Zero-point energy of ²⁸Si¹⁹F⁺ from local energies

The ¹Σ⁺ state of ²⁸Si¹⁹F⁺, not rotating, is modelled in cm⁻¹ on the whole line by

H = −5.378 d²/dx² + V, V = 50800y² + 5000y⁴, y = 1 − e⁻ˣ < 1.

Here x = 1.9(r − 1.538) for a bond length r in Å, and the reduced mass 11.315 u gives the kinetic coefficient K = 5.378. V was fitted to CCSD(T)/def2-TZVPP energies from 1.35 to 1.85 Å (rms error 6 cm⁻¹ about its unrounded minimum) and made to keep a single well outside that range; the rounded numbers define H.

Enclose the lowest eigenvalue E₀, and test the spectroscopic formulas for ²⁸Si¹⁹F⁺ against it. All claims are about this model, not about experiment.

Bounds, including any figure marked "at least", are rounded outwards (lower ones down, upper ones up). Slacks and percentages come from the printed numbers.

Expanding, V = 50800(x² − x³ + 0.6818x⁴ + …). Perturbation theory then gives levels Y₀₀ + ωₑ(v + ½) − ωₑxₑ(v + ½)², with ωₑ = 2√(5.378·50800) = 1045.37534, ωₑxₑ = 4.58400 and Dunham's constant Y₀₀ = 0.19850.

A Morse curve D(y − η)² has levels (2v + 1)√(KD)(1 − η) − K(v + ½)². With D = 50850 and η = 0, V minus that curve is about −50y² + 5000y⁴, which is at least −0.13 (lowest at y = 0.071). So

E₀ ≥ √(5.378·50850) − 5.378/4 − 0.13 ≥ 521.47.

For A = d/dx + W(y), H = K A†A + U with U = V − KW² + K(1 − y)dW/dy, so E₀ ≥ min U. A linear W repeats the Morse comparison. A term wy² in W keeps U bounded below for |w| < √(5000/5.378) = 30.5. Take

W = −0.5 + 97.24y,
U ≈ 521.612 − 52.31y² + 5000y⁴.

U has minima 521.475 at y = −0.072 and 521.475 at y = 0.072, so E₀ ≥ 521.47. That is no real gain over the Morse bound. It is still 0.27 under the best upper bound below, 521.7381019. In an uncertified grid solution the discarded K⟨A†A⟩ accounts for 0.00037 cm⁻¹, and the rest is the mean of U above the bound.

From above, take φ = exp(−96.8x − 97.3e⁻ˣ). Integrating by parts, 194.6⟨yⁿ⁺¹⟩ = (1 − n)⟨yⁿ⟩ + n⟨yⁿ⁻¹⟩, so ⟨y⟩ = 0.005139, ⟨y²⟩ = 0.00513874615, ⟨y³⟩ = 2.641×10⁻⁵ and ⟨y⁴⟩ = 7.89487×10⁻⁵. The kinetic energy is 5.378·96.8/2, and

E₀ ≤ ⟨H⟩ ≈ 260.295200 + 261.048304 + 0.394744, at most 521.73825.

The local energy Hφ/φ ≈ 521.935 − 115.1y² + 5000y⁴ has variance σ² = 0.54965. Also V ≥ 51000y² − 3, which puts E₁ above 1556. Temple's inequality, E₀ ≥ ⟨H⟩ − σ²/(E₁ − ⟨H⟩), then lowers ⟨H⟩ by 0.54965/(1556 − 521.73825) ≈ 0.000531, to E₀ ≥ 521.73771.

Now multiply φ by a polynomial F(y). Any positive ψ gives Barta's bound E₀ ≥ min Hψ/ψ, which is the factorization with W = −ψ′/ψ; a linear program chooses F for it. Temple's bound uses the F of lowest energy (Ritz's). Each slack is the distance below 521.7381019, relative to the anharmonic shift |E₀ − ωₑ/2| = 0.950.

degree ≤ | Barta | slack | Temple | slack | Ritz (upper) | time
0 | 521.27 | 49% | 521.73771 | 0.041% | 521.73825 | 200 ms
2 | 521.47 | 28% | 521.73777 | 0.035% | 521.73821 | 400 ms
4 | barely better | – | 521.7380938 | 0.00085% | 521.7381039 | 600 ms
6 | 521.7292 | 0.94% | 521.7381018 | 1.1×10⁻⁵% | 521.7381019 | 700 ms
8 | 521.73776 | 0.036% | 521.7381018 | 1.1×10⁻⁵% | 521.7381019 | 2.4 s

Barta's certificate for degree ≤ 6 is F = 1 + 0.000527y + 0.01907y² + 0.0278y³ − 1.18y⁴ − 0.79y⁵ + 0.93y⁶. Its local energy dips to 521.72951 at y = −0.143, 521.72932 at y = −0.014 and 521.72921 at y = 0.107, while φ has an rms width of 0.072 in y. Sturm's theorem shows that neither F nor (H − 521.7292)(Fφ)/φ has a root with y ≤ 1.

Barta's bound passes Temple's for φ alone at degree 8. For ²⁸Si¹⁹F⁺ the best enclosure is 521.7381018 ≤ E₀ ≤ 521.7381019 cm⁻¹. Hence ωₑ/2 = 522.688 is too high by at least 0.94, ωₑ/2 − ωₑxₑ/4 = 521.542 is too low by at least 0.19 and ωₑ/2 − ωₑxₑ/4 + Y₀₀ = 521.74017 is too high by at least 0.0020.

Gaps and ratios use the printed bounds unless stated. Intermediate decimals and uncertified values are each rounded from full precision. The final lower bound is the table's at degree 6, and the worked certificates are lower rungs.